Sum-rule bounds on the Van Vleck susceptibility of AsH₂⁻

AsH₂⁻ lies in the yz plane, with z pointing from As along the bisector of its two equal bonds. It has As–H = 1.55 Å and ∠HAsH = 91°. Ĥ is the Coulomb Hamiltonian of 8 electrons (28 more are frozen) in 8 orbitals: 8a₁² 4b₂² 9a₁² 4b₁² of Hartree–Fock (RHF) in aug-cc-pVDZ, and the 4 virtual combinations spanning their coupled response to a magnetic field along x. Its rounded integrals define a finite-basis problem, not the continuum one. Energies are in Eh, with totals counted from E(RHF) = −2235.320 Eh. The Fock levels are 8a₁ −0.546 (71% on As), 4b₂ −0.252 (61% on H), 9a₁ −0.166 (75% on As), 4b₁ −0.045 (100% on As), v₁ 0.338, v₂ 0.520, v₃ 0.530 and v₄ 1.021. Percentages are uncertified weights of orbitals on sets of like atoms and, below, of vectors in excitations i → a of the RHF determinant (only the largest are listed).

ψ is the lowest of 480 ¹A₁ states (in C₂v). An excited state n, at ω above it, has strength s = |⟨n|L_x|ψ⟩|², with the electrons' angular momentum taken about the centre of nuclear charge. Bound ξ_xx = ½Σs/ω in atomic units, from the sums m_k = Σsωᵏ, which are expectation values in ψ, and a sharp floor under ω. Bounds are rounded outwards. Widths are taken from the printed bounds; other table entries, intermediate steps and diagnostics use unrounded values.

L_x takes ψ into 444 excited ¹B₂ states, as 56% 4b₂ → v₂, 17% 9a₁ → v₄ and 12% 8a₁ → v₄. The lowest (84% 9a₁ → v₁) has ω ≥ Δ = 0.288. Both ψ and Δ come from an untimed diagonalization, and are then verified. The sums are m₀ = 4.26320, m₁ = 2.61350, m₂ = 1.96265 and m₃ = 1.76206. Putting every ω at Δ gives Unsöld's ξ_xx ≤ ½m₀/Δ = 2.1316/0.288 ≈ 7.41. The mean is a₁ = m₁/m₀ = 0.61304, so by convexity ξ_xx ≥ 2.1316/0.61304 ≈ 3.47. With the variance b₁² = m₂/m₀ − a₁² ≈ 0.08456, the worst case is a 2×2 matrix with elements a₁, b₁ and a* that has one level at Δ. That needs a* = 0.288 + 0.08456/(0.61304 − 0.288) ≈ 0.548, so ξ_xx ≤ 2.1316/(0.61304 − 0.08456/0.5481) ≈ 4.65. From m₃ the true element is a₂ ≈ 0.9374, and 2.1316/(0.61304 − 0.08456/0.9374) ≈ 4.07 is a lower bound again. In general the sums through m_2k fix k Lanczos steps, and ξ_xx = ½m₀/(a₁ − b₁²/(a₂ − b₂²/…)). As the derivatives of 1/ω alternate in sign, this is too low when cut off after a_k (Gauss), and too high when closed by the a* that puts a pole at Δ (Radau):
k | a_k | b_k | a* | ξ_xx ≥ | ≤ | width/middle
1 | 0.6130 | 0.2908 | 0.5481 | 3.47 | 4.65 | 29%
2 | 0.9374 | 0.3768 | 0.6529 | 4.07 | 4.31 | 5.7%
3 | 1.171 | 0.6741 | 1.166 | 4.184 | 4.254 | 1.7%
4 | 1.788 | 0.8351 | 1.408 | 4.221 | 4.244 | 0.54%
5 | 2.059 | 0.8455 | 1.386 | 4.2338 | 4.2403 | 0.15%
6 | 2.296 | 0.9367 | 1.253 | 4.2371 | 4.2391 | 0.047%
7 | 2.234 | 1.014 | 1.336 | 4.23797 | 4.23867 | 0.017%

The 7 steps take 2 ms. At k = 2, Gauss puts the rounded strengths 3.170 at 0.442 and 1.093 at 1.108, and Radau 1.190 at 0.288, 2.557 at 0.628 and 0.516 at 1.287. The uncertified spectrum's main lines are 0.741 at 0.289 (84% 9a₁ → v₁), 0.543 at 0.377 (78% 4b₁ → v₃) and 1.62 at 0.548 (74% 4b₂ → v₂). Radau's pole at Δ gives 48% of its bound, and the real level 30% of ξ_xx. The upper side has 28% of the unrounded slack.

For comparison, coupled Hartree–Fock with all electrons and all of aug-cc-pVDZ gives ξ_xx = 4.52 (uncertified). Adding the diamagnetic term −¼⟨Σ(y² + z²)⟩ = −14.18494 of all electrons to the last row puts the magnetizability along x, in this space and about this origin, in [−9.947, −9.946].

Changing As–H from 1.55 Å, with new orbitals:
As–H | Δ | m₀ | a₁ | b₁ | ξ_xx at k = 1 | at k = 7
1.30 Å | 0.311 | 3.240 | 0.7126 | 0.340 | [2.27, 3.12] | [2.79382, 2.79418]
1.80 Å | 0.259 | 5.375 | 0.5273 | 0.239 | [5.09, 6.62] | [6.14401, 6.14497]
2.10 Å | 0.212 | 6.805 | 0.4544 | 0.193 | [7.48, 9.66] | [8.9677, 8.9694]
2.50 Å | 0.147 | 8.643 | 0.3971 | 0.160 | [10.8, 14.7] | [13.2042, 13.2103]

So ξ_xx rises at each step from 1.30 Å to 2.50 Å.